The lowest energy per electron in the attractive Hubbard model on the triangular necklace

Spin-½ electrons move on an infinite one-dimensional lattice with sites A, B and C in each cell. Each cell's bonds, with the far end's cell offset in brackets, are of three types:
  α (in triangles): A–B, A–C, with t = 1
  β (in triangles): B–C, with t = 1
  γ (backbone): A–A(1), with t = 0.25
Coordination numbers are 4 for A, and 2 for B and C.

  H = −Σ_bonds t T_ij + Σ_sites U d_i,

with T_ij = Σ_σ (c†_iσ c_jσ + h.c.), n_i = n_i↑ + n_i↓ and d_i = n_i↑ n_i↓. Here U = −8. What is the least x = x_c for which H + xN ≥ 0 at every electron number N? Then −x_c is the infimum of the energy per electron.

Bounds are rounded outwards (lower ones down, upper ones up), and Lanczos's values of Δ up. Percentages come from the printed bounds.

A lower bound on x_c. A pair of energy Δ shows that x_c ≥ −Δ/2. At wave number k the one-electron levels solve ε³ + (0.5 cos k)ε² − 3ε + 2 − 0.5 cos k = 0. Apply c†_A↑ c†_A↓ + c†_B↑ c†_B↓ + c†_C↑ c†_C↓, summed over the cells R with phase exp(ikR) at k = 0, to the empty lattice. Lanczos's recursion from this state has the diagonal elements −8, −96/49, ≈0.69033, ≈−3.3490, ≈−5.9316 and squared couplings 49/6, 12055/28812, ≈6.9343, ≈3.8264. Numbers marked ≈ are rounded from exact fractions, which the later steps use. Two vectors give Δ = −244/49 − √(21904/2401 + 49/6) ≤ −9.1376, and further ones −9.1435, −9.1443 and −9.1445.
A larger basis has every configuration, up to translation, that H reaches in a few steps from a pair within one site. With 147 of them, the lowest Δ is about −9.145 at k = 0, −9.143 at π/6, −9.140 at π/3, −9.134 at π/2, −9.129 at 2π/3, −9.126 at 5π/6 and −9.125 at π. At k = 0 the proved bounds are:
steps | configurations | x_c is at least
1 | 11 | 4.5697
2 | 21 | 4.5722
3 | 39 | 4.5724
Going on to 201 configurations adds nothing at this precision.
One electron at k = 0 has energy at most −2.1861, so x_c ≥ 2.1861, which is no better.

An upper bound. Spread the terms of one cell of H + xN over equivalent places in a cluster operator h, or in several (I, II, …). The whole is then a positive sum of symmetric copies of these, so if the empty state is lowest in each, it is an exact ground state. The table has the least x for which this was proved, with each type of term's total shared equally and with the shares optimized. In equal sharing, each of several clusters counts once for every symmetric copy that it has per cell. The equivalent sites are B ~ C. Sites are named by position, so B1 is site B of cell 1.
row | sites | bonds | equal weights | optimized | excess over 4.5724 | seconds
(a) | B0 C0; A0 B0; A0 A1 | 1β; 1α; 1γ | 5.465 | 4.959 | 8.5% | 0.1
(b) | A0 B0 C0; A0 B0 A1 | 2α 1β; 1α 1γ | 6.280 | 4.669 | 2.1% | 0.2
(c) | A0 B0 C0 A1 | 2α 1β 1γ | 4.959 | 4.586 | 0.30% | <0.1
(d) | A0 B0 C0 A1 B1 | 3α 1β 1γ | 4.907 | 4.586 | 0.30% | 0.1
(e) | A0 A1 B1 C1 A2 | 2α 1β 2γ | 5.322 | 4.578 | 0.12% | 0.1
(f) | A0 B0 C0 A1 B1 C1 | 4α 2β 1γ | 4.585 | 4.585 | 0.28% | 0.2
(g) | A0 B0 C0 A1 B1 C1 A2 | 4α 2β 2γ | 4.774 | 4.574 | 0.035% | 2
(h) | A0 B0 C0 A1 B1 C1 A2 B2 | 5α 2β 2γ | 4.750 | 4.574 | 0.035% | 6
(i) | A0 A1 B1 C1 A2 B2 C2 A3 | 4α 2β 3γ | 4.965 | 4.574 | 0.035% | 3

Row (a), with sites numbered from 1 as listed, has bonds β 12 in I, α 12 in II and γ 12 in III. At x = 4.96, take
  h on I = −T_12 − 6.434(d_1 + d_2)/2 + 4.177(n_1 + n_2)/2.
  h on II = −2 T_12 − 5.774 d_1 − 9.566 d_2 + 3.654 n_1 + 5.743 n_2.
  h on III = −0.25 T_12 − 2.226(d_1 + d_2)/2 + 1.306(n_1 + n_2)/2.
With 1, 2, … electrons the lowest levels are all positive: about 1.09, 0.002, 2.05, 1.92 on I; 2.44, 0.002, 4.25, 3.45 on II; 0.40, 0.001, 0.60, 0.39 on III. So x_c ≤ 4.96. The table's 4.959 has a separate certificate, not shown, with less rounded coefficients.

Row (b) has bonds α 12 13, β 23 in I and α 12, γ 13 in II. At x = 4.67, take
  h on I = −1.568(T_12 + T_13)/2 − T_23 − 4.041 d_1 − 14.722(d_2 + d_3)/2 + 2.44 n_1 + 8.541(n_2 + n_3)/2.
  h on II = −0.432 T_12 − 0.25 T_13 − 4.029 d_1 + 0.07 d_3 − 1.278 d_2 + 2.198 n_1 + 0.032 n_3 + 0.799 n_2.
The levels are all positive: about 1.67, 0.0006, 2.47, 1.38, 4.38, 3.20 on I; 0.0002, 0.002, 0.08, 0.17, 0.68, 0.82 on II. So x_c ≤ 4.67. The table's 4.669 has a separate certificate.

Row (c) has bonds α 12 13, β 23, γ 14. At x = 4.59, take
  h = −2(T_12 + T_13)/2 − T_23 − 0.25 T_14 − 8.035 d_1 + 0.035 d_4 − 16(d_2 + d_3)/2 + 4.572 n_1 + 0.018 n_4 + 9.18(n_2 + n_3)/2.
The levels are all positive: about 0.002, 0.006, 0.04, 0.09, 1.57, 1.63, 3.47, 3.54. So x_c ≤ 4.59. The table's 4.586 has a separate certificate.

Rows (g), (h) and (i) tie for best, and equal weights reach only 4.585. Result: 4.5724 ≤ x_c ≤ 4.574. So no larger complex can lie more than 0.0016 per electron below the best of the trial states. The upper bound comes from row (g), by a separate certificate that is not shown.